Is Seidl's plan optimal for two electrons with a softened Coulomb repulsion?

On a continuous line, the unit cells from x = 0 to 12 have constant densities ρ = A 0.05, B 0.2, C 0.05, D 0.15, E 0.2, F 0.1, G 0.25, H 0.25, J 0.25, K 0.25, L 0.15, M 0.1. Pairs at distance d repel with w = 1/√(d² + 12.25). V is the least mean repulsion of any plan, a joint distribution of the 2 positions with density ρ.

Bounds on V are rounded outwards (lower ones down, upper ones up), and percentages come from the printed numbers. Numbers after “at least” are rounded down, and those after “within” up, as is the constant κ.

With ∫xρ = 13.15 and ∫x²ρ ≈ 104.87, the mean d² of a pair is at most 2(104.87 − 172.92/2) ≈ 36.8, which would need a fixed centre of mass. As w is falling and convex in d², V ≥ 0.142.

The running totals of ρ are 0.05, 0.25, 0.3, 0.45, 0.65, 0.75, 1, 1.25, 1.5, 1.75, 1.9, 2. Seidl's plan puts particles where they reach t and t + 1, for t uniform in (0, 1), moving linearly through
t | positions | repulsion, at the unrounded positions
0 | 0, 7 | 0.128
0.05 | 1, 7.2 | 0.140
0.25 | 2, 8 | 0.144
0.3 | 3, 8.2 | 0.160
0.45 | 4, 8.8 | 0.168
0.5 | 4.25, 9 | 0.169
0.65 | 5, 9.6 | 0.173
0.75 | 6, 10 | 0.188
0.9 | 6.6, 11 | 0.178
1 | 7, 12 | 0.164
Integrating over t gives V ≤ 0.16398212. The plan would be optimal if w were convex in d, but w is concave below d ≈ 2.47. The tangent at d = 4.46 stays under w down to 0, and using it on that stretch makes w convex and gives V ≥ 0.16394074. The two differ because neighbours come within 4.00.

A plan on cell centres becomes a continuous one, with the same distances, when all particles slide together across their cells. This one gives V ≤ 0.16437:
probability | cells | d | repulsion, rounded
0.05 | AH | 7 | 0.12778
0.2 | BH | 6 | 0.14396
0.05 | CJ | 6 | 0.14396
0.15 | DJ | 5 | 0.16385
0.05 | EJ | 4 | 0.18814
0.15 | EK | 5 | 0.16385
0.1 | FK | 4 | 0.18814
0.15 | GL | 4 | 0.18814
0.1 | GM | 5 | 0.16385

For a lower bound, take any plan and round each coordinate up or down at random, independently and without bias, to a mesh of spacing h. That adds a variance of h²/6 on average, so if w″ ≤ κ the repulsion rises by at most κh²/6 for each pair. Here w″ peaks at d² = 18.375, and κ = 0.00473 suffices. Whatever the plan, each cell's weight goes equally to its ends, giving node occupations m. So for any potential u on the nodes, the rounded plan costs at least the mesh bound, Σmu + min(repulsion − Σu), minimized over all their configurations. For h = 1, with an optimal u rounded:
x = 0, 1, 2, 3, 4, 5, 6, 7, 8, 9, 10, 11, 12: m = 0.025, 0.125, 0.125, 0.1, 0.175, 0.15, 0.175, 0.25, 0.25, 0.25, 0.2, 0.125, 0.05; u = 0, 0.01619, 0.03238, 0.05226, 0.07214, 0.09644, 0.12074, 0.14504, 0.12885, 0.10896, 0.08467, 0.06037, 0.03607
Rounded down, Σmu is 0.181513 and the minimum is −0.017267, with particles at 1 and 7.

Finer meshes, with upper bounds from sliding plans across cells of side h (the best of which stands for V in gap/V), give
h | nodes | mesh bound | κh²/6, rounded up | V ≥ | V ≤ | gap/V | time
1 | 13 | 0.16424 | 0.00079 | 0.16345 | 0.16437 | 0.56% | 0.01 s
1/2 | 25 | 0.164059 | 0.000198 | 0.163861 | 0.164113 | 0.15% | 0.01 s
1/4 | 49 | 0.163997 | 0.000050 | 0.163947 | 0.164019 | 0.044% | 0.01 s
1/8 | 97 | 0.1639857 | 0.0000124 | 0.1639733 | 0.1639906 | 0.011% | 0.02 s
1/16 | 193 | 0.1639831 | 0.0000031 | 0.1639800 | 0.1639842 | 0.0026% | 0.06 s
1/32 | 385 | 0.16398236 | 0.00000077 | 0.16398159 | 0.16398266 | 0.00065% | 0.1 s

The best of these bounds are 0.16398159 ≤ V ≤ 0.16398212, so Seidl's plan is within 0.00033%, but not proved optimal. Changing the range in w = 1/√(d² + s), and taking the better of the mesh h = 1/16 and the bounds from Seidl's plan:
s | V ≥ | V ≤ | Seidl's plan | which is
1 | 0.1980 | 0.1981 | 0.1981 | optimal, as the tangent at d = 1.28 leaves w unchanged at all its distances
4 | 0.1868 | 0.1869 | 0.1869 | optimal, as the tangent at d = 2.55 leaves w unchanged at all its distances
30.25 | 0.133288 | 0.133293 | 0.134194 | too high by at least 0.67%
110.25 | 0.08434 | 0.08435 | 0.08576 | too high by at least 1.6%